The best order of 7 unequal inverse-square repellers in a linear harmonic trap

7 classical particles move on the x axis: 4 of kind A (charge q = 2, trap energy x²), 2 of kind B (charge q = 4, trap energy 2x²) and 1 of kind C (charge q = 9, trap energy 4.5x²). A pair at distance r adds qq′/r². Find the order in the ground state, and enclose its energy E₀.

Bounds, including the cost of other orders, are rounded outwards (lower ones down, upper ones up), and the closest rival's energy down and its slack up. Percentages come from the printed bounds.

Clusters first. Write each trap energy as kx²/2. The k total 25, so Lagrange's identity bounds the trap energy below by Σ_pairs kk′r²/50, and each pair can be minimized alone.
pair | number | energy | best r | minimum
AA | 6 | (2/25)r² + 4/r² | 2.659 | 1.1314
AB | 8 | (4/25)r² + 8/r² | 2.659 | 2.2627
AC | 4 | (9/25)r² + 18/r² | 2.659 | 5.0912
BB | 1 | (8/25)r² + 16/r² | 2.659 | 4.5255
BC | 2 | (18/25)r² + 36/r² | 2.659 | 10.1823
So E₀ ≥ 70.14. The sum of a triple's three such pair energies has the minimum (certified as below) AAA 4.157 (×4), ABA 6.597 (×12), ACA 12.406 (×6), ABB 10.744 (×4), ACB 19.590 (×8), BCB 28.756 (×1). Each pair lies in 5 triples, and dividing the total by 5 gives E₀ ≥ 79.73. The 35 clusters of 4, divided by 10, give 90.42. The 21 clusters of 5, divided by 10, give 99.10.

In a fixed order each pair energy is convex in x′ − x, so it lies above its tangent at trial positions, a constant force 2qq′/r³. The particles then decouple. With G the net force on one from the others, minimizing kx²/2 − Gx gives E ≥ E_trial − Σ (kx − G)²/(2k) for that whole order. Take AABCBAA at −3.94, −2.82, −1.64, 0, 1.64, 2.82, 3.94. For each later particle, a row gives the distance, the pair energy and the force on that particle.
A₁ | 1.12, 3.1888, 5.694 | 2.3, 1.5123, 1.315 | 3.94, 1.1595, 0.589 | 5.58, 0.2569, 0.092 | 6.76, 0.0875, 0.026 | 7.88, 0.0644, 0.016
A₂ | 1.18, 5.7455, 9.738 | 2.82, 2.2635, 1.605 | 4.46, 0.4022, 0.18 | 5.64, 0.1257, 0.045 | 6.76, 0.0875, 0.026
B₃ | 1.64, 13.3849, 16.323 | 3.28, 1.4872, 0.907 | 4.46, 0.4022, 0.18 | 5.58, 0.2569, 0.092
C₄ | 1.64, 13.3849, 16.323 | 2.82, 2.2635, 1.605 | 3.94, 1.1595, 0.589
B₅ | 1.18, 5.7455, 9.738 | 2.3, 1.5123, 1.315
A₆ | 1.12, 3.1888, 5.694
particle | G | kx | slack
A₁ | −7.732 | −7.88 | 0.00548
A₂ | −5.9 | −5.64 | 0.0169
B₃ | −6.449 | −6.56 | 0.00154
C₄ | 0 | 0 | 0
B₅ | 6.449 | 6.56 | 0.00154
A₆ | 5.9 | 5.64 | 0.0169
A₇ | 7.732 | 7.88 | 0.00548
The rows' pair energies sum to 6.2694 + 8.6244 + 15.5312 + 16.8079 + 7.2578 + 3.1888, and the trap adds 57.7104. The minimum for AABCBAA is therefore in [115.342, 115.390].

trial for AABCBAA | lower | upper | gap/E₀
equal spacing 1.3 from −3.9, matched to the equilibrium | 2 | 122 | 104%
equilibrium rounded to 0.1 | 114.4 | 115.5 | 0.95%
equilibrium rounded to 0.01 | 115.342 | 115.390 | 0.042%
equilibrium rounded to 0.001 | 115.38778 | 115.38816 | 0.00033%
Measured from the final upper bound, the cluster bounds leave 39%, 31%, 22% and 14%.

The closest rival, AABCABA, taken at −3.95, −2.84, −1.65, −0.02, 1.36, 2.49, 3.85, has the unbalanced forces 0.012, 0.189, −0.349, 0.131, 0.119, −0.062, −0.06, so it can't go below its energy less its slack, 116.256 − 0.031 = 116.225. Certifying all 54 orders (up to reflection) at their equilibria, in interval arithmetic, took 0.1 s. The table has the lowest 14 and the highest two.
rank | order | spacings | E, at least
1 | AABCBAA | 1.11, 1.18, 1.64, 1.64, 1.18, 1.11 | 115.38814
2 | AABCABA | 1.11, 1.18, 1.63, 1.38, 1.13, 1.36 | 116.255
3 | AAACBBA | 1.10, 0.97, 1.42, 1.61, 1.35, 1.36 | 116.287
4 | AABBCAA | 1.10, 1.16, 1.28, 1.59, 1.54, 1.14 | 116.71
5 | AAABCBA | 1.08, 0.94, 1.09, 1.59, 1.72, 1.39 | 116.89
6 | AABACBA | 1.10, 1.16, 1.07, 1.34, 1.72, 1.38 | 117.11
7 | ABACABA | 1.36, 1.12, 1.38, 1.38, 1.12, 1.36 | 117.13
8 | AACBABA | 1.14, 1.54, 1.58, 1.05, 1.09, 1.34 | 117.96
9 | AACABBA | 1.14, 1.53, 1.33, 1.05, 1.32, 1.35 | 118.04
10 | AAACBAB | 1.10, 0.97, 1.41, 1.59, 1.11, 1.19 | 118.40
11 | AABCAAB | 1.11, 1.18, 1.63, 1.36, 0.91, 1.18 | 118.56
12 | ABAACBA | 1.34, 1.08, 0.86, 1.32, 1.71, 1.38 | 118.56
13 | AAABCAB | 1.08, 0.94, 1.08, 1.59, 1.44, 1.23 | 118.65
14 | AABACAB | 1.10, 1.16, 1.07, 1.34, 1.44, 1.23 | 118.89
53 | BAAAABC | 1.13, 0.85, 0.81, 0.80, 0.98, 1.59 | 132.74
54 | BBAAAAC | 1.39, 1.00, 0.79, 0.79, 0.81, 1.31 | 133.77
The first equilibrium's energy is at most 115.38815. So 115.38814 ≤ E₀ ≤ 115.38815, and the ground state is AABCBAA. Any inequivalent order costs at least 0.86 more, about 0.75% of E₀.